The dipole moment μ_z of cis-hex-3-ene-1,5-diyne from density matrices under an energy cap

cis-Hex-3-ene-1,5-diyne, C₆H₄, has the SMILES C#C/C=C\C#C, whose order numbers its heavy atoms. It is held planar, with these (y, z) in Å and their images under y → −y: C1 (2.23, −1.06), C2 (1.50, −0.10), C3 (0.68, 1.06), H on C1 (2.86, −1.92). The other hydrogens lie on the outer bisectors, with C–H = 1.09 Å. Ĥ is the Coulomb Hamiltonian of 6 π electrons (34 more are frozen) in 6 orbitals: π₁² π₂² π₃² of Hartree–Fock (RHF) in cc-pVDZ, and the 3 virtual π combinations closest to the STO-3G space. Its rounded integrals define a finite-basis problem, not the continuum one. Energies are in mEh, with totals counted from E(RHF) = −229.400 Eh. The Fock levels are π₁ −492 (25% each on C3 and C4), π₂ −419 (26% each on C2 and C5), π₃ −324 (22% each on C3 and C4), π₄ 165 (30% each on C3 and C4), π₅ 375 (25% each on C2 and C5) and π₆ 464 (20% each on C2 and C5). Percentages are uncertified weights of orbitals on atoms and, below, of vectors in excitations i → a of the RHF determinant (only the largest are listed).

ψ is the lowest of 92 ¹A₁ states (in C₂v), and A is the dipole moment μ_z, Σqz over all charges q, about the centre of nuclear charge (in D). Operators are projected on these states. Enclose ⟨A⟩ in ψ by semidefinite programs over the 201 elements of the one- and two-electron density matrices, given the electron number N, the spin S and an upper bound U on the energy. Bounds are rounded outwards. Widths are taken from the printed bounds; other table entries, intermediate steps and diagnostics use unrounded values.

The one-electron matrix of A has the rounded eigenvalues −5.32, −5.28, 0.37, 0.41, 5, 5.03, and the frozen electrons add 0.05. Filling the unrounded ones from either end with 3 pairs gives A₋ = −20.5 ≤ A ≤ A₊ = 21. Shell by shell, RHF gives 0.045 (frozen electrons) − 2×1.757 (π₁) + 2×2.113 (π₂) − 2×0.305 (π₃) ≈ 0.15. Every state has ⟨O†O⟩ ≥ 0 for O ~ aa (D), a†a† (Q) and a†a (G), and ⟨O†O + OO†⟩ ≥ 0 for aaa (T1) and a†aa (T2). For O ~ a†a that keep its spin and spatial symmetry, the eigenstate ψ also obeys 6 Brillouin equations ⟨[Ĥ, O]⟩ = 0 (B) and, being the lowest, stability, ⟨[O†, [Ĥ, O]]⟩ ≥ 0 (St). So ⟨A⟩ lies between the extremes of A over all density matrices that pass these tests and have ⟨Ĥ⟩ ≤ U; no gap is needed. With U = −71.04, from full CI, verified dual solutions give these intervals, whose widths are in units of 0.0450, the distance from RHF's 0.1475 to the uncertified true 0.1925:
conditions | largest block | seconds | energy ≥ | ⟨A⟩ | width
D and occupations ≤ 2 | 12 | 0.12 | −1141 | [−17.4, 20.9] | 850
DQ | 12 | 0.086 | −254 | [−3.5, 3.6] | 160
DQG | 18 | 0.18 | −74.8 | [−0.7, 1.0] | 38
DQG + B | 18 | 0.16 | −74.8 | [−0.02, 0.35] | 8.2
DQG + T1 + T2 | 108 | 2.0 | −71.081 | [0.10, 0.28] | 4.0
DQG + T1 + T2 + B | 108 | 1.9 | −71.081 | [0.180, 0.204] | 0.53

B removes 78% of the DQG width. It cannot raise the energy bound, since the relaxed set is closed under orbital rotations. T1 and T2 take the distance from that bound to U from 3.76 to 0.041, for which a square-root law predicts a width of 1.7×√(0.041/3.76) ≈ 0.18; it is 0.18. Keeping occupations between 0 and 2, DQG + B gives [−0.22, 0.50] without D, [−0.16, 0.39] without Q and [−2.4, 2.6] without G.

On states of this N and S, with the squares O†O sorted by O's spin, the DQG certificates read, with rounded multipliers, A + 0.7 ⪰ 0.111(U − Ĥ) + squares, whose mean in ψ includes 53% from singlet G, 18% from singlet D and 16% from triplet G; and 1.0 − A ⪰ 0.109(U − Ĥ) + squares, whose mean in ψ includes 54% from singlet G, 20% from singlet D and 16% from triplet G. DQG's extreme one-electron density matrices (uncertified) differ most in:
element | of A | at the minimum | in ψ | at the maximum
π₂–π₄ | 2.68 | −0.086 | 0.015 | 0.071
π₃–π₅ | 2.77 | −0.054 | −0.010 | 0.069
π₂–π₆ | 0.78 | −0.002 | 0.0004 | 0.016
π₁–π₅ | 0.32 | −0.003 | 0.006 | 0.001
The minimum has |⟨[Ĥ, O]⟩| = 94 for the rotation of π₂ into π₄, and a violated doublet T2 condition, led by a†(π₄) a(π₃) a(π₆). The maximum has |⟨[Ĥ, O]⟩| = 98 for the rotation of π₃ into π₅, and a violated doublet T2 condition, led by a†(π₃) a(π₁) a(π₄).

Looser caps give these intervals, beside the extremes over genuine states under the same cap:
cap U | all ¹A₁ states (uncertified) | DQG | DQG + B | DQG + B + St
none | – | [−20.5, 21.0] | [−17.8, 18.4] | [−10.2, 10.3]
0 (RHF) | [−3.5, 3.7] | [−3.7, 3.9] | [−1.2, 1.4] | [−1.2, 1.4]
−67.2 (CISD) | [−0.6, 1.0] | [−1.1, 1.4] | [−0.11, 0.42] | [−0.11, 0.42]
−71.04 (full CI) | [0.158, 0.227] | [−0.7, 1.0] | [−0.02, 0.35] | [−0.02, 0.35]

Under the RHF and CISD caps, DQG + B gives a narrower interval than perfect knowledge of which density matrices belong to states would. With no cap, B and St leave 49% of DQG's interval, and B alone 87%. The RHF value, 0.1475, is first excluded by DQG + T1 + T2 + B, and that proves that correlation in this space raises ⟨A⟩ by 0.032 to 0.057 D. ⟨A⟩ is positive, as DQG + T1 + T2 is the first to prove.